Raising a lower bound a few operators at a time: 8 electrons in 7 orbitals of aminocarbene with the three bonds at N each 40° out of plane

Aminocarbene (CH₃N, SMILES [CH]N), with the three bonds at N each 40° out of plane. Bond lengths in Å: C–N 1.29; C–H3 1.11. We keep 8 electrons in 7 localized RHF/def2-SVP orbitals, and freeze the other 8. Filled in the mean field: 1 = σ(C–N), 2 = σ(C–H3), 3 = sp(N), 4 = sp(C). Empty: 5 = π*(C–N), 6 = σ*(C–H3), 7 = σ*(C–N).

Let a_p and b_p remove an up and a down electron from orbital p, and E_pq = a_p†a_q + b_p†b_q. Then H = Σ h_pq E_pq + ½ Σ (pq|rs) (E_pq E_rs − δ_qr E_ps) is defined by these rounded integrals, with h_pq = h_qp and (pq|rs) = (qp|rs) = (rs|pq). Any others are set to zero. That can drop small repulsion integrals. With that and the rounding, this H is only a model of the active space. Energies are in millihartree.
h11 = −4543, h22 = −3588, h33 = −3459, h44 = −3298, h55 = −3404, h66 = −2783, h77 = −3205, h12 = −146, h13 = −88, h14 = −42, h16 = 4, h17 = −35, h23 = 40, h24 = −82, h25 = −5, h26 = −469, h27 = −91, h34 = 40, h35 = −43, h36 = 3, h37 = 179, h45 = 3, h46 = 45, h47 = −83, h56 = −3, h57 = −24, h67 = 1
(11|11) = 834, (11|22) = 413, (11|33) = 528, (11|44) = 434, (11|55) = 516, (11|66) = 431, (11|77) = 711, (22|22) = 709, (22|33) = 276, (22|44) = 422, (22|55) = 472, (22|66) = 635, (22|77) = 439, (33|33) = 695, (33|44) = 284, (33|55) = 376, (33|66) = 285, (33|77) = 502, (44|44) = 635, (44|55) = 518, (44|66) = 449, (44|77) = 473, (55|55) = 575, (55|66) = 479, (55|77) = 532, (66|66) = 624, (66|77) = 458, (77|77) = 678
(12|12) = 12, (13|13) = 35, (14|14) = 16, (15|15) = 23, (16|16) = 15, (17|17) = 157, (24|24) = 19, (25|25) = 35, (26|26) = 153, (27|27) = 23, (35|35) = 55, (37|37) = 37, (45|45) = 66, (46|46) = 34, (47|47) = 36, (56|56) = 28, (57|57) = 38, (67|67) = 27
(11|12) = 10, (11|14) = −11, (11|17) = −51, (11|24) = −18, (11|26) = 99, (11|27) = 38, (11|35) = −15, (11|37) = −45, (11|46) = −37, (11|47) = 51, (11|57) = 13, (11|67) = 15, (22|12) = 19, (22|13) = −12, (22|14) = −17, (22|16) = 28, (22|17) = 77, (22|23) = −12, (22|35) = 48, (22|37) = −36, (22|46) = 44, (22|47) = −35, (22|67) = 15, (33|13) = 23, (33|14) = −10, (33|15) = −24, (33|17) = −114, (33|26) = 41, (33|27) = 26, (33|35) = −109, (33|37) = 29, (33|46) = −16, (33|47) = 35, (33|67) = 14, (44|13) = −15, (44|14) = 21, (44|15) = 10, (44|16) = −20, (44|17) = 88, (44|24) = 22, (44|26) = 107, (44|27) = −23, (44|35) = 56, (44|37) = −39, (44|46) = −19, (44|47) = −10, (44|67) = −43, (55|12) = 10, (55|13) = −11, (55|17) = 70, (55|24) = 17, (55|26) = 115, (55|35) = 43, (55|37) = −38, (66|12) = 12, (66|13) = −15, (66|16) = 19, (66|17) = 83, (66|26) = 11, (66|35) = 47, (66|37) = −37, (66|46) = 30, (66|47) = −21, (77|13) = −11, (77|17) = −16, (77|26) = 111, (77|27) = 24, (77|37) = −34, (77|46) = −24, (77|47) = 31
(12|16) = 11, (12|17) = 10, (12|27) = 13, (12|67) = 13, (13|17) = −24, (13|35) = −22, (13|37) = −11, (13|45) = 13, (13|57) = 23, (14|16) = −10, (14|17) = 18, (14|46) = −13, (14|47) = 15, (14|67) = −11, (15|17) = 16, (15|25) = 12, (15|45) = 19, (15|56) = 10, (15|57) = 21, (16|27) = 12, (16|47) = −10, (16|67) = 17, (17|26) = 36, (17|35) = 59, (17|37) = −21, (17|47) = −15, (17|67) = −10, (24|26) = 18, (24|27) = −12, (24|46) = 16, (24|47) = −16, (25|45) = 26, (25|56) = 27, (25|57) = 15, (26|35) = 18, (26|37) = −14, (26|46) = −15, (27|67) = 20, (34|45) = 14, (35|37) = −15, (35|57) = −12, (45|56) = 20, (45|57) = 23, (46|47) = −24, (56|57) = 12

E₀ is the lowest energy of this finite-basis H for 8 electrons with total spin 0. ⟨H⟩ is linear in the moments γ_pq = ⟨E_pq⟩ and Γ(pq|rs) = ⟨E_pq E_rs⟩ − δ_qr γ_ps, the spin-free one- and two-electron reduced density matrices (RDMs). As H is real, we can take the state to be real, with γ_pq = γ_qp and Γ(pq|rs) = Γ(rs|pq) = Γ(qp|sr). Minimizing ⟨H⟩ over all values of the moments that meet a chosen set of necessary conditions is a semidefinite program, and gives a lower bound (the variational 2-RDM method, or bootstrap).

Our operators are the excitations E_pq, the triplet excitations M_pq = √6 b_p†a_q, the singlet pairs S_pq = b_q a_p + b_p a_q, the triplet pairs T_pq = √6 a_q a_p, the hole pairs S† and T†, and c_p = √2 a_p and c†. The square roots only clear fractions. Averaging a state over all directions of its spin leaves γ and Γ unchanged, so we always do so, for trial states too. Then γ and Γ determine the averages of our operators' products. Normal ordering gives
⟨S_pq†S_rs⟩ = Γ(pr|qs) + Γ(ps|qr)
⟨T_pq†T_rs⟩ = Γ(pr|qs) − Γ(ps|qr)
For holes, add 2δ_pq w_rs + 2δ_rs w_pq − δ_ps w_rq − δ_rq w_ps to each Γ(pq|rs), where w = δ − γ.

The N-representability conditions that we impose are:
- Sum rules, two for the number of electrons and one for the total spin: Σ γ_pp = 8, Σ_r Γ(pq|rr) = 7γ_pq and Σ_r Γ(pr|rq) = −2γ_pq.
- Box bounds: 0 ≤ γ_pp ≤ 2, 0 ≤ Γ(pp|qq) ≤ 4, and any other γ is within ±1 and Γ within ±2.
- ⟨A†A⟩ ≥ 0 for each single operator A above.
- The square O†O has ⟨O†O⟩ ≥ 0 for every real combination O of the operators in a chosen basis, so that their moment matrix ⟨A†B⟩ is positive semidefinite. It has a block for each type of operator, and the constant 1 counts as type E. Complete blocks give the P (S, T), Q (S†, T†) and G (E, M) conditions.

This H is small enough to diagonalize, so we do that first. To make a trial state, we take the main kets of the exact lowest state, and optimize and round their amplitudes. This trial state, which we don't normalize, gives an upper bound. In its kets, pq creates the singlet pair a_p†b_q† + a_q†b_p†, and pp creates a_p†b_p†.
ψ = 200|11 22 33 44⟩ − 25|11 22 33 55⟩ − 18|11 33 44 66⟩ − 12|22 33 44 77⟩ − 7|11 22 44 55⟩ − 5|16 22 33 44⟩ − 5|17 22 35 44⟩ − 4|11 22 33 45⟩ − 4|11 22 33 66⟩ − 4|11 22 33 77⟩ + 4|11 24 33 55⟩ − 4|11 33 44 55⟩ + 3|11 22 33 67⟩ − 3|11 22 44 77⟩ − 3|11 24 33 66⟩ + 3|11 33 55 66⟩ + 2|11 22 34 55⟩ + 2|11 22 44 57⟩ + 2|11 25 33 44⟩ − 2|11 26 35 44⟩ + 2|12 33 44 67⟩ − 2|13 22 44 77⟩ − 2|14 22 33 77⟩ + 2|15 22 33 44⟩ − 2|22 33 44 55⟩ + 2|22 33 55 77⟩ + |11 26 37 44⟩ + |17 22 44 55⟩ − |17 26 33 44⟩
Its energy is U ≈ −17688.727, and its correlation energy, counted from its first ket, is 50. The orbitals hold 1.99, 1.98, 1.99, 1.96, 0.04, 0.02 and 0.01 electrons, each rounded separately. By the gap we mean U minus the lower bound, and by a gain or loss a rise or fall of the lower bound. We also solve with complete blocks beforehand, and use that bound and E₀ to judge our progress and decide when to stop.

We start with these operators in the basis:
Complete blocks: E, M
The bound is then −17724.4.

At each step we look for single operators or small groups that would rule out the current minimizer, and shortlist them, mainly by cheap estimates that use ψ. We try each candidate by solving again, and keep the one that raises the bound most per operator. Those that we show or work through are picked afterwards: the winner, and a sample that favours large gains and violations. Choices are made before rounding, and ties or very near ties are broken arbitrarily. Gains, losses and computed bounds follow from the rounded gaps, so a very small gain or loss shows as zero. Moments, matrix entries, weights and other diagnostics are each rounded from unrounded values, so they can disagree in the last digits, or show as zero when small. Numbers are computed in floating point unless they are called proved. Proved bounds are rounded outwards, and the windows between them come from the printed numbers, as do percentages. By the minimizer we mean the optimal moments, taken near their analytic centre if they aren't unique.

The dual solution is a certificate: it writes ⟨H⟩ as the bound plus nonnegative terms, such as weighted squares. A term's slack is its value in ψ, so the slacks add up to the gap and show where the bound, or ψ, falls short. In a tight certificate, an operator's square can therefore have a large weight only if the operator nearly annihilates ψ. A certificate's split into squares isn't unique, so squares that we quote in different places can come from different splits. If a square averages to −v at the minimizer, forcing it up to zero should raise the bound by about kv²/2, where k is its stiffness. A new operator often gains more than that, since it allows other squares too. One extra solve gives the stiffness of every square: 1/k = gᵀ(∇²Φ)⁻¹g, where g is the gradient of that average with respect to the independent moments, and Φ = −μ Σ log det is the interior-point solver's barrier, summed over the blocks and scalar inequalities, at the central path's point with μ = gap/200.

Step 1. The gap is 35.7. We try 12 candidates, and show 8.
Slack in each block or other part of the certificate, leaving out any that rounds to zero: single operators 0.5, E 19.6, M 15.6.
(a) The minimizer has γ55 = 0.09 (0.04 in ψ). For A = T25†, B = T45† and C = T15†,
⟨A†A⟩ = 6 − 3γ22 − 3γ55 + Γ(22|55) − Γ(25|52) = 0.006
⟨A†B⟩ = −3γ24 + Γ(24|55) − Γ(25|54) = −0.037, ⟨B†B⟩ = 6 − 3γ44 − 3γ55 + Γ(44|55) − Γ(45|54) = 0.019
⟨A†C⟩ = −3γ12 + Γ(12|55) − Γ(15|52) = −0.009, ⟨B†C⟩ = −3γ14 + Γ(14|55) − Γ(15|54) = −0.015, ⟨C†C⟩ = 6 − 3γ11 − 3γ55 + Γ(11|55) − Γ(15|51) = 0.02
So O = A + 0.9B + 0.5C has ⟨O†O⟩ = −0.063, against 0.045 in ψ.
Adding T15†, T25† and T45† would give the enlarged matrix the lowest eigenvalue −0.030, whose eigenvector's square has stiffness 770, which suggests a gain of 0.3. They gain 0.9.
(b) The minimizer has Γ(25|25) = −0.26 (−0.04 in ψ; coefficient 35 in ⟨H⟩, counting every term with this moment) and Γ(46|46) = −0.22 (−0.04 in ψ; coefficient 34 in ⟨H⟩). For A = S44†, B = S22†, C = S55† and D = S66†,
⟨A†A⟩ = 4 − 4γ44 + 2Γ(44|44) = 0.07
⟨A†B⟩ = 2Γ(24|24) = −0.01, ⟨B†B⟩ = 4 − 4γ22 + 2Γ(22|22) = 0.07
⟨A†C⟩ = 2Γ(45|45) = −0.67, ⟨B†C⟩ = 2Γ(25|25) = −0.52, ⟨C†C⟩ = 4 − 4γ55 + 2Γ(55|55) = 3.80
⟨A†D⟩ = 2Γ(46|46) = −0.45, ⟨B†D⟩ = 2Γ(26|26) = −0.51, ⟨C†D⟩ = 2Γ(56|56) = −0.02, ⟨D†D⟩ = 4 − 4γ66 + 2Γ(66|66) = 3.92
So O = A + 0.9B + 0.3C + 0.2D has ⟨O†O⟩ = −0.44, against 0.14 in ψ.
Adding S22†, S44†, S55† and S66† would give eigenvalue −0.23 and stiffness 200, so we expect 5.3. They gain 6.9.
Gains from other candidates: S22, S44, S55 and S66 → 4.9; S17†, S33† and S35† → 1.1; S22†, S44† and S55† → 3.6; S33† and S55† → 2.2; S44† and S55† → 1.5; S44†, S55† and S66† → 3.8.
We keep S22†, S44†, S55† and S66†. To see why S22† and S66† go together, note that S22†|11 33 44 66⟩ = S66†|11 22 33 44⟩. These kets have amplitudes −18 and 200 in ψ, so they cancel in S22† + 0.09 S66†. Its square averages to 0.0019 in ψ, against 0.034 for S22† alone. The new certificate has S66† in the square of S22† + 0.6 S44† + 0.15 S66† + 0.14 S55†, with weight 44, and its cross terms with S66† supply 16 of the coefficient 34 of Γ(46|46) in ⟨H⟩.

Step 2. The gap is 28.77. We try 28 candidates, and show 9.
(a) The minimizer has γ55 = 0.09 (0.04 in ψ). For A = T45†, B = T25† and C = T15†,
⟨A†A⟩ = 6 − 3γ44 − 3γ55 + Γ(44|55) − Γ(45|54) = 0.014
⟨A†B⟩ = −3γ24 + Γ(24|55) − Γ(25|54) = −0.040, ⟨B†B⟩ = 6 − 3γ22 − 3γ55 + Γ(22|55) − Γ(25|52) = 0.04
⟨A†C⟩ = −3γ14 + Γ(14|55) − Γ(15|54) = −0.012, ⟨B†C⟩ = −3γ12 + Γ(12|55) − Γ(15|52) = −0.010, ⟨C†C⟩ = 6 − 3γ11 − 3γ55 + Γ(11|55) − Γ(15|51) = 0.01
So O = A + 0.7B + 0.6C has ⟨O†O⟩ = −0.042, against 0.026 in ψ.
Adding T15†, T25† and T45† would give eigenvalue −0.022 and stiffness 1200, so we expect 0.29. They gain 0.75.
(b) The minimizer has Γ(22|22) = 1.964 (1.978 in ψ) and Γ(26|26) = −0.23 (−0.18 in ψ; coefficient 153 in ⟨H⟩). For A = S22†, B = S34†, C = S66† and D = S55†,
⟨A†A⟩ = 4 − 4γ22 + 2Γ(22|22) = 0.0637
⟨A†B⟩ = 2Γ(23|24) = 0.0108, ⟨B†B⟩ = 2 − γ33 − γ44 + Γ(33|44) + Γ(34|43) = 0.036
⟨A†C⟩ = 2Γ(26|26) = −0.466, ⟨B†C⟩ = 2Γ(36|46) = 0.027, ⟨C†C⟩ = 4 − 4γ66 + 2Γ(66|66) = 3.93
⟨A†D⟩ = 2Γ(25|25) = −0.174, ⟨B†D⟩ = 2Γ(35|45) = −0.05, ⟨C†D⟩ = 2Γ(56|56) = −0.05, ⟨D†D⟩ = 4 − 4γ55 + 2Γ(55|55) = 3.82
So O = A − 0.3B + 0.12C + 0.04D has ⟨O†O⟩ = −0.0038, against 0.0063 in ψ.
Adding S34† would give eigenvalue −0.0047 and stiffness 1400, so we expect 0.02. It gains 0.06.
Gains from other candidates: S11† → 1.83; S11†, S33† and S77† → 7.40; S11† and S77† → 4.95; S33† → 1.76; S33† and S77† → 4.79; S35† → 0.13; S77† → 2.19.
We keep S11† and S77†. Note that S11†|22 33 44 77⟩ = S77†|11 22 33 44⟩. These kets have amplitudes −12 and 200 in ψ, so they cancel in S11† + 0.06 S77†. Its square averages to 0.00061 in ψ, against 0.015 for S11† alone. The new certificate has S77† in the square of S11† + 0.42 S22† + 0.37 S44† + 0.11 S77† + …, with weight 78, and its cross terms with S77† supply 34 of the coefficient 157 of Γ(17|17) in ⟨H⟩.

Step 3. The gap is 23.82. We try 27 candidates, and show 9.
Slack by part: single operators 0.4, E 13.9, M 7.9, S† 1.6.
(a) The minimizer has Γ(44|44) = 1.92 (1.96 in ψ) and Γ(46|47) = 0.13 (0.03 in ψ; coefficient −48 in ⟨H⟩). For A = S44†, B = S55† and C = S67†,
⟨A†A⟩ = 4 − 4γ44 + 2Γ(44|44) = 0.094
⟨A†B⟩ = 2Γ(45|45) = −0.554, ⟨B†B⟩ = 4 − 4γ55 + 2Γ(55|55) = 3.81
⟨A†C⟩ = 2Γ(46|47) = 0.25, ⟨B†C⟩ = 2Γ(56|57) = −0.02, ⟨C†C⟩ = 2 − γ66 − γ77 + Γ(66|77) + Γ(67|76) = 1.96
So O = A + 0.14B − 0.1C has ⟨O†O⟩ = −0.016, against 0.014 in ψ.
Adding S67† would give eigenvalue −0.032 and stiffness 1200, so we expect 0.61. It gains 1.08.
(b) The minimizer has γ55 = 0.09 (0.04 in ψ). For A = T45†, B = T25† and C = T15†,
⟨A†A⟩ = 6 − 3γ44 − 3γ55 + Γ(44|55) − Γ(45|54) = 0.007
⟨A†B⟩ = −3γ24 + Γ(24|55) − Γ(25|54) = −0.035, ⟨B†B⟩ = 6 − 3γ22 − 3γ55 + Γ(22|55) − Γ(25|52) = 0.03
⟨A†C⟩ = −3γ14 + Γ(14|55) − Γ(15|54) = −0.012, ⟨B†C⟩ = −3γ12 + Γ(12|55) − Γ(15|52) = −0.020, ⟨C†C⟩ = 6 − 3γ11 − 3γ55 + Γ(11|55) − Γ(15|51) = 0.02
So O = A + 0.8B + 0.6C has ⟨O†O⟩ = −0.056, against 0.032 in ψ.
Adding T15†, T25† and T45† would give eigenvalue −0.028 and stiffness 1400, so we expect 0.55. They gain 1.02.
Gains from other candidates: S44 and S67 → 0.14; S13† → 0.07; S14† → 0.14; S17† → 0.13; S33† → 2.45; S45† → 0.11; T25†, T35† and T45† → 0.52.
We keep S33†, which puts a singlet pair into sp(N). Note that S33†|11 22 44 55⟩ = S55†|11 22 33 44⟩. These kets have amplitudes −7 and 200 in ψ, so they cancel in S33† + 0.035 S55†. Its square averages to 0.0019 in ψ, against 0.0065 for S33† alone. The new certificate has S33† in the square of S33† + 0.1 S44† + 0.09 S11† + 0.07 S55† + …, with weight 83, and its cross terms with S33† supply 23 of the coefficient 55 of Γ(35|35) in ⟨H⟩.

Step 4. The gap is 21.37. We try 26 candidates, and show 10.
(a) The minimizer has Γ(11|11) = 1.975 (1.983 in ψ) and Γ(12|12) = 0.011 (0.000 in ψ; coefficient 12 in ⟨H⟩). For A = S11†, B = S22†, C = S46† and D = S77†,
⟨A†A⟩ = 4 − 4γ11 + 2Γ(11|11) = 0.0246
⟨A†B⟩ = 2Γ(12|12) = 0.0226, ⟨B†B⟩ = 4 − 4γ22 + 2Γ(22|22) = 0.062
⟨A†C⟩ = 2Γ(14|16) = 0.0120, ⟨B†C⟩ = 2Γ(24|26) = 0.005, ⟨C†C⟩ = 2 − γ44 − γ66 + Γ(44|66) + Γ(46|64) = 0.043
⟨A†D⟩ = 2Γ(17|17) = −0.296, ⟨B†D⟩ = 2Γ(27|27) = −0.155, ⟨C†D⟩ = 2Γ(47|67) = −0.003, ⟨D†D⟩ = 4 − 4γ77 + 2Γ(77|77) = 3.94
So O = A − 0.2B − 0.2C + 0.07D has ⟨O†O⟩ = −0.0024, against 0.0035 in ψ.
Adding S46† would give eigenvalue −0.0033 and stiffness 2000, so we expect 0.01. It gains 0.07.
(b) The minimizer has Γ(46|47) = 0.126 (0.03 in ψ; coefficient −48 in ⟨H⟩), Γ(44|44) = 1.93, Γ(47|47) = −0.08, Γ(66|77) = 0.014, Γ(67|76) = −0.005, Γ(67|77) = −0.001 and Γ(77|77) = 0.02. For O = S67 − 0.2 S77 − 0.07 S44,
⟨O†O⟩ = [Γ(66|77) + Γ(67|76)] + 0.08Γ(77|77) + 0.0098Γ(44|44) − 0.8Γ(67|77) − 0.28Γ(46|47) + 0.056Γ(47|47) = 0.0090 + 0.0016 + 0.0189 + 0.0008 − 0.0353 − 0.0045 = −0.0095, against 0.012 in ψ.
Adding S44, S67 and S77 would give eigenvalue −0.0090 and stiffness 3800, so we expect 0.15. They gain 0.20.
Gains from other candidates: S12†, S24† and S67† → 2.83; S15† → 0.02; S24† → 1.09; S35† → 0.88; S47† → 0.04; S57† → 0.21; S67† → 0.96; T15†, T25† and T45† → 0.82.
We keep S24†, which puts a singlet pair into σ(C–H3) and sp(C). Since S24† puts an electron into the nearly full σ(C–H3), it nearly annihilates ψ, and its square averages to only 0.0028 there. The new certificate has S24† in the square of S44† + 0.62 S24† + 0.25 S33† + 0.18 S55† + …, with weight 51, and its cross terms with S24† supply 22 of the coefficient 52 of Γ(25|45) in ⟨H⟩.

Step 5. The gap is 20.28. We try 26 candidates, and show 7.
Terms with most slack, taking at most one from each block: the square of E17 + 0.78 E44 + 0.6 E55 − 2.21 + … with weight 205 has 2.4; the square of S22† + 0.71 S44† + 0.57 S11† + 0.47 S33† + … with weight 50 has 1.7.
(a) The minimizer has γ55 = 0.075 (0.040 in ψ). For A = T45†, B = T15† and C = T25†,
⟨A†A⟩ = 6 − 3γ44 − 3γ55 + Γ(44|55) − Γ(45|54) = 0.003
⟨A†B⟩ = −3γ14 + Γ(14|55) − Γ(15|54) = −0.010, ⟨B†B⟩ = 6 − 3γ11 − 3γ55 + Γ(11|55) − Γ(15|51) = 0.02
⟨A†C⟩ = −3γ24 + Γ(24|55) − Γ(25|54) = −0.023, ⟨B†C⟩ = −3γ12 + Γ(12|55) − Γ(15|52) = −0.018, ⟨C†C⟩ = 6 − 3γ22 − 3γ55 + Γ(22|55) − Γ(25|52) = 0.04
So O = A + 0.6B + 0.6C has ⟨O†O⟩ = −0.028, against 0.022 in ψ.
Adding T15†, T25† and T45† would give eigenvalue −0.017 and stiffness 1600, so we expect 0.23. They gain 0.47.
(b) The minimizer has Γ(44|44) = 1.934 (1.962 in ψ) and Γ(46|47) = 0.14 (0.03 in ψ; coefficient −48 in ⟨H⟩). For A = S44†, B = S55† and C = S67†,
⟨A†A⟩ = 4 − 4γ44 + 2Γ(44|44) = 0.095
⟨A†B⟩ = 2Γ(45|45) = −0.555, ⟨B†B⟩ = 4 − 4γ55 + 2Γ(55|55) = 3.84
⟨A†C⟩ = 2Γ(46|47) = 0.28, ⟨B†C⟩ = 2Γ(56|57) = −0.01, ⟨C†C⟩ = 2 − γ66 − γ77 + Γ(66|77) + Γ(67|76) = 1.96
So O = A + 0.14B − 0.1C has ⟨O†O⟩ = −0.021, against 0.014 in ψ.
Adding S67† would give eigenvalue −0.034 and stiffness 1200, so we expect 0.69. It gains 1.46.
Gains from other candidates: S44, S55 and S67 → 0.36; S44 and S67 → 0.25; S12† → 0.33; S23† → 0.01; S26† → 0.21.
We keep S67†, which puts a singlet pair into σ*(C–H3) and σ*(C–N).

Step 6. The gap is 18.82. We try 25 candidates, and show 7.
The off-diagonal moments that lower the minimizer's energy most, relative to ψ, are γ26 = 0.010 (0.000 in ψ; coefficient −938 in ⟨H⟩), Γ(26|26) = −0.22 (−0.18 in ψ; coefficient 153 in ⟨H⟩) and Γ(17|17) = −0.148 (−0.118 in ψ; coefficient 157 in ⟨H⟩).
add | lowest eigenvector of the enlarged matrix | eigenvalue −v | eigenvector's square in ψ | k | kv²/2 | gain
S12† | 0.7 S12† + 0.6 S44† + 0.3 S33† + 0.2 S22† + … | −0.022 | 0.011 | 620 | 0.15 | 0.28
S14† | 0.7 S14† + 0.6 S44† + 0.3 S22† + 0.2 S33† + … | −0.019 | 0.014 | 1600 | 0.29 | 0.58
S17† | 0.6 S44† + 0.4 S24† + 0.4 S17† − 0.4 S11† + … | −0.0023 | 0.0049 | 8600 | 0.02 | 0.10
S26† | 0.6 S26† + 0.5 S44† + 0.4 S33† + 0.3 S11† + … | −0.010 | 0.0085 | 1300 | 0.07 | 0.24
S35† | 0.6 S35† − 0.6 S33† − 0.3 S22† + 0.2 S44† + … | −0.018 | 0.0050 | 1400 | 0.23 | 0.82
S45† | 0.7 S45† − 0.6 S33† − 0.2 S44† − 0.2 S22† + … | −0.013 | 0.0084 | 450 | 0.04 | 0.11
T12, T26, T46 | T26 − 0.2 T46 − 0.03 T12 | −0.0072 | 0.0040 | 4700 | 0.12 | 0.24
We keep S35†, which puts a singlet pair into sp(N) and π*(C–N). Since S35† puts an electron into the nearly full sp(N), it nearly annihilates ψ, and its square averages to only 0.0065 there. The new certificate has S35† in the square of S33† − 0.46 S35† − 0.1 S44† + 0.1 S11† + …, with weight 99, and its cross terms with S35† supply −181 of the coefficient −218 of Γ(33|35) in ⟨H⟩.

Step 7. The gap is 18.00. We try 42 candidates, and show 7.
add | eigenvector | −v | in ψ | k | kv²/2 | gain
S12† | 0.7 S12† + 0.6 S44† + 0.2 S33† + 0.2 S22† + … | −0.020 | 0.011 | 650 | 0.13 | 0.22
S12†, S13†, S14† | 0.6 S44† + 0.5 S12† + 0.4 S14† − 0.3 S13† + … | −0.031 | 0.016 | 990 | 0.48 | 1.42
S12†, S14†, S26† | 0.6 S44† + 0.5 S12† + 0.4 S14† + 0.3 S26† + … | −0.031 | 0.014 | 1200 | 0.58 | 1.61
S14† | 0.6 S14† + 0.6 S44† + 0.3 S22† + 0.3 S33† + … | −0.017 | 0.014 | 1700 | 0.25 | 0.51
S37† | 0.6 S33† − 0.4 S35† + 0.4 S37† − 0.4 S44† + … | −0.0019 | 0.0034 | 9100 | 0.02 | 0.10
T12, T26 | T26 − 0.03 T12 | −0.0040 | 0.0056 | 4800 | 0.04 | 0.10
T12, T26, T46 | T26 − 0.3 T46 − 0.03 T12 | −0.0075 | 0.0042 | 5000 | 0.14 | 0.29
We keep S12†, S14† and S26†.

Step 8. The gap is 16.39. We try 39 candidates, and show 5.
Slack by part: single operators 0.2, E 8.8, M 4.9, S† 2.5.
Gains from some candidates: S22, S44 and S66 → 0.25; S13† → 0.13; S57† → 0.26; T12, T26 and T46 → 0.17; T35† and T37† → 0.16.
A larger group can help where its members can't. So when progress is slow, we may also add many of a block's operators at once, and repeatedly drop those that the certificate needs least. Of the groups along the way that are small enough for one step (never over 14) and keep over 15% of the gain that the pruning starts with, we take the one that gains most per operator. Blocks that are hardly violated or lack fewer than four operators are left out. A dash means that the operators added gain too little to be worth pruning, or that pruning left no such group.
block | lowest eigenvalue if complete | missing operators | gain from all | group left by pruning | its gain | per operator
S | −0.083 | 28 | 2.95 | S11, S22, S44, S55, S66, S67, S77 | 2.01 | 0.29
S† | −0.015 | 15 | 1.47 | S13†, S57† | 0.48 | 0.24
T | −0.011 | 21 | 0.38 | – | – | –
T† | −0.012 | 21 | 1.20 | T15†, T17†, T25†, T35†, T37†, T45†, T67† | 0.66 | 0.094
We keep S11, S22, S44, S55, S66, S67 and S77.

Step 9. The gap is 14.38. We try 48 candidates, and show 11.
(a) The minimizer has Γ(11|33) = 3.941 (3.965 in ψ) and Γ(33|33) = 1.979 (1.990 in ψ). For A = S13†, B = S33†, C = S24† and D = S11†,
⟨A†A⟩ = 2 − γ11 − γ33 + Γ(11|33) + Γ(13|31) = 0.0034
⟨A†B⟩ = −2γ13 + 2Γ(13|33) = −0.0066, ⟨B†B⟩ = 4 − 4γ33 + 2Γ(33|33) = 0.0138
⟨A†C⟩ = Γ(12|34) + Γ(14|32) = 0.0013, ⟨B†C⟩ = 2Γ(23|43) = 0.0067, ⟨C†C⟩ = 2 − γ22 − γ44 + Γ(22|44) + Γ(24|42) = 0.010
⟨A†D⟩ = −2γ13 + 2Γ(11|13) = −0.0013, ⟨B†D⟩ = 2Γ(13|13) = 0.0112, ⟨C†D⟩ = 2Γ(12|14) = −0.0027, ⟨D†D⟩ = 4 − 4γ11 + 2Γ(11|11) = 0.022
So O = A + B − 0.7C − 0.5D has ⟨O†O⟩ = −0.0086, against 0.0044 in ψ.
Adding S13† would give eigenvalue −0.0073 and stiffness 1500, so we expect 0.04. It gains 0.12.
(b) The minimizer has γ55 = 0.061 (0.040 in ψ) and Γ(12|76) = −0.006 (0.000 in ψ; coefficient 26 in ⟨H⟩). For A = S26†, B = S17† and C = S35†,
⟨A†A⟩ = 2 − γ22 − γ66 + Γ(22|66) + Γ(26|62) = 0.004
⟨A†B⟩ = Γ(12|76) + Γ(16|72) = −0.0062, ⟨B†B⟩ = 2 − γ11 − γ77 + Γ(11|77) + Γ(17|71) = 0.011
⟨A†C⟩ = Γ(23|65) + Γ(25|63) = −0.0025, ⟨B†C⟩ = Γ(13|75) + Γ(15|73) = −0.0083, ⟨C†C⟩ = 2 − γ33 − γ55 + Γ(33|55) + Γ(35|53) = 0.009
So O = A + 0.9B + 0.8C has ⟨O†O⟩ = −0.0084, against 0.0088 in ψ.
Adding S17† would give eigenvalue −0.0077 and stiffness 6400, so we expect 0.19. It gains 0.36.
Gains from other candidates: S12 and S24 → 0.27; S13 → 0.09; S24 → 0.14; S33 → 0.26; S46 → 0.01; S47 → 0.01; T12, T26 and T46 → 0.03; T17† and T35† → 0.07; T35† and T37† → 0.15.
We keep S17†, which puts a singlet pair into σ(C–N) and σ*(C–N). The new certificate has S17† in the square of S44† + 0.84 S17† − 0.84 S33† + 0.83 S35† + …, with weight 22.

Step 10. The gap is 14.02. We try 48 candidates, and show 10.
Terms with most slack: the square of E17 + 0.52 E44 + 0.46 E66 − 1.52 + … with weight 365 has 1.9; the square of M77 + 0.72 M11 + 0.66 M55 + 0.61 M66 + … with weight 37 has 1.2.
Off the diagonal, the energy is lowered most by γ26 = 0.011 (0.000 in ψ; coefficient −938 in ⟨H⟩), Γ(17|35) = −0.14 (−0.10 in ψ; coefficient 118 in ⟨H⟩) and Γ(26|26) = −0.205 (−0.177 in ψ; coefficient 153 in ⟨H⟩).
add | eigenvector | −v | in ψ | k | kv²/2 | gain
S13, S33, S46 | 0.8 S77 + 0.5 S55 + 0.2 S46 − 0.1 S67 + … | −0.010 | 0.0090 | 2400 | 0.12 | 0.38
S23 | 0.6 S66 + 0.5 S77 − 0.5 S67 + 0.014 S23 + … | −0.00036 | 0.0088 | 27000 | <0.01 | 0.01
S33 | 0.9 S77 + 0.4 S55 − 0.3 S67 + 0.04 S33 + … | −0.0061 | 0.0081 | 4600 | 0.09 | 0.26
S13† | 0.7 S13† − 0.4 S11† − 0.4 S44† − 0.3 S24† + … | −0.0070 | 0.0037 | 1600 | 0.04 | 0.15
S57† | 0.7 S11† − 0.7 S33† + 0.3 S35† + 0.05 S57† + … | −0.0052 | 0.0040 | 14000 | 0.19 | 0.32
T12, T17, T26 | 0.9 T26 + 0.4 T17 − 0.03 T12 | −0.0021 | 0.0059 | 4900 | 0.01 | 0.02
T12, T26, T46 | T26 − 0.3 T46 − 0.03 T12 | −0.0029 | 0.0042 | 6300 | 0.03 | 0.04
T15†, T17†, T35† | 0.8 T35† + 0.5 T17† + 0.3 T15† | −0.0072 | 0.0028 | 3500 | 0.09 | 0.23
T17†, T26† | 0.8 T17† + 0.5 T26† | −0.00070 | 0.0055 | 4100 | <0.01 | 0.00
T35†, T37† | 0.9 T35† − 0.4 T37† | −0.0049 | 0.00080 | 5300 | 0.06 | 0.15
We keep S57†, which puts a singlet pair into π*(C–N) and σ*(C–N).

Step 11. The gap is 13.70. We try 48 candidates, and show 8.
add | eigenvector | −v | in ψ | k | kv²/2 | gain
S13, S33 | 0.9 S77 + 0.4 S55 − 0.1 S67 + 0.09 S44 + … | −0.010 | 0.0091 | 3200 | 0.16 | 0.43
S33 | 0.9 S77 + 0.4 S55 − 0.2 S67 + 0.04 S33 + … | −0.0068 | 0.0081 | 4700 | 0.11 | 0.29
S45 | 0.9 S66 − 0.3 S77 + 0.2 S45 + 0.2 S67 + … | −0.00094 | 0.0028 | 1800 | <0.01 | 0.00
S13† | 0.8 S13† − 0.4 S44† − 0.2 S22† − 0.2 S24† + … | −0.0082 | 0.0050 | 920 | 0.03 | 0.14
S47† | 0.5 S22† − 0.5 S35† − 0.3 S11† − 0.2 S47† + … | −0.0017 | 0.0052 | 8200 | 0.01 | 0.06
T15†, T17†, T35† | 0.9 T35† + 0.4 T17† + 0.3 T15† | −0.0059 | 0.0025 | 3500 | 0.06 | 0.16
T26†, T35† | T35† + 0.2 T26† | −0.00062 | 0.0029 | 2700 | <0.01 | 0.00
T35†, T37† | 0.9 T35† − 0.3 T37† | −0.0034 | 0.00080 | 5400 | 0.03 | 0.09
We keep S33, which takes a singlet pair from sp(N). The new certificate has S33 in the square of S77 − 0.63 S67 + 0.37 S55 + 0.04 S33 + …, with weight 47, and its cross terms with S33 supply 7.2 of the coefficient 37 of Γ(37|37) in ⟨H⟩.

With 23 operators added, the bound is −17702.14 and the gap is 13.41. We stop here, after trying two more steps and undoing them, because they gain little per operator. The first one's best candidate, S12 and S24, would gain 0.29, which is only 0.15 per operator. Adding many operators at once and pruning them gives no better small group.

To judge what completing one block would gain, we can add up kv²/2 over the negative eigenvectors that it would have at the last minimizer:
block | lowest eigenvalue | Σ kv²/2 | gain
S | −0.0073 | 0.12 | 0.69
S† | −0.011 | 0.16 | 0.99
T | −0.0079 | 0.16 | 0.28
T† | −0.010 | 0.23 | 1.02
Completing every block, which gives all of P, Q and G, would leave a gap of 10.86. Adding the T1 and T2 conditions as well, ⟨O†O + OO†⟩ ≥ 0 for every cubic O, would leave 2.566.

Call an orbital full if it holds over 1.5 electrons in ψ, empty if under 0.5, and otherwise half-full. This is what the bound loses when a whole class of operators is taken out of the basis, leaving aside the constant and any linear operators:
block | takes electrons from | puts them into | operators | loss
E | full | full | 16 | 176.5
E | empty | full | 12 | 141.8
E | full | empty | 12 | 86.9
E | empty | empty | 9 | 25.7
M | full | full | 16 | 6.33
M | empty | full | 12 | 7.74
M | full | empty | 12 | 5.50
M | empty | empty | 9 | 3.90
S | full, full | – | 4 | 2.51
S | empty, empty | – | 4 | 2.51
S† | – | full, full | 7 | 9.73
S† | – | empty, full | 3 | 1.61
S† | – | empty, empty | 5 | 8.82

A cheaper search takes the candidate with the highest score per operator at each step, without trying the others. Let −v be the lowest eigenvalue that the candidate's block would have at the minimizer, and s the average in ψ of that eigenvector's square. To offset the factors √6, we divide the violations in blocks M, T and T† by 3 before comparing them. From the same start, each score picks up to 13 operators, and stops sooner if it finds no candidate that fits. These are its picks, and the gap after each:
By the violation v: S22†, S44†, S55† and S66† → 28.77; S11† → 26.94; S33† → 25.12; S77† → 21.37; S24† → 20.28; S67† → 18.82; S12† → 18.54; S14† → 17.33; S35† → 16.71; S26† → 16.39.
By the relative violation v/(v + s): T23† and T34† → 35.7; T14† → 35.7; T13† → 35.7; T26† → 35.6; T56† → 35.6; T24† → 35.6; S44† and S55† → 34.2; S33† → 32.6; S35† → 31.8; S17† → 31.4; S13† → 31.1.
By their product v²/(v + s): S22†, S44†, S55† and S66† → 28.77; S33† → 27.01; S11† and S77† → 21.37; S24† → 20.28; S12† → 19.95; S67† → 18.54; S14† → 17.33; S35† → 16.71; S45† → 16.67.
By the estimate kv²/2, capped at gap × v/(v + s): S22†, S44†, S55† and S66† → 28.77; S77† → 26.58; S11† → 23.82; S33† → 21.37; S67† → 20.41; S24† → 18.82; S14† → 18.24; S12† → 17.33; S35† → 16.71; S57† → 16.44.
The search above left 16.39 after 13 operators.

The sum-of-squares certificate for the conditions that we chose, rounded to rational numbers and verified in exact arithmetic, proves E₀ ≥ −17702.14. These are some of its main squares:
weight | operator | slack
525 | E17 + 0.31 E44 + 0.31 E66 − 1.15 + … | 1.4
294 | E26 + 0.18 E11 + 0.17 E77 − 0.36 + … | 0.6
232 | E66 + 0.93 E22 + 0.26 E44 − 2.21 + … | 0.8
68 | S44† + 0.76 S24† + 0.6 S14† + 0.31 S17† + … | 0.4
64 | S22† + 0.14 S24† + 0.1 S66† + 0.08 S12† + … | 0.4
58 | S66 − 0.25 S67 + 0.23 S55 + 0.14 S77 + … | 0.3
The sum E11 + E77 counts the electrons in σ(C–N) and σ*(C–N) together, and that number fluctuates much less than its parts: its variance is 0.0053 in ψ, against 0.019 for E11 alone.

With the trial state, we have proved −17702.14 ≤ E₀ ≤ −17688.72, a window of 13.42, or 27% of ψ's correlation energy. Our earlier diagonalization gave E₀ ≈ −17691.18, so the lower bound is off by 10.96 and the upper by 2.46.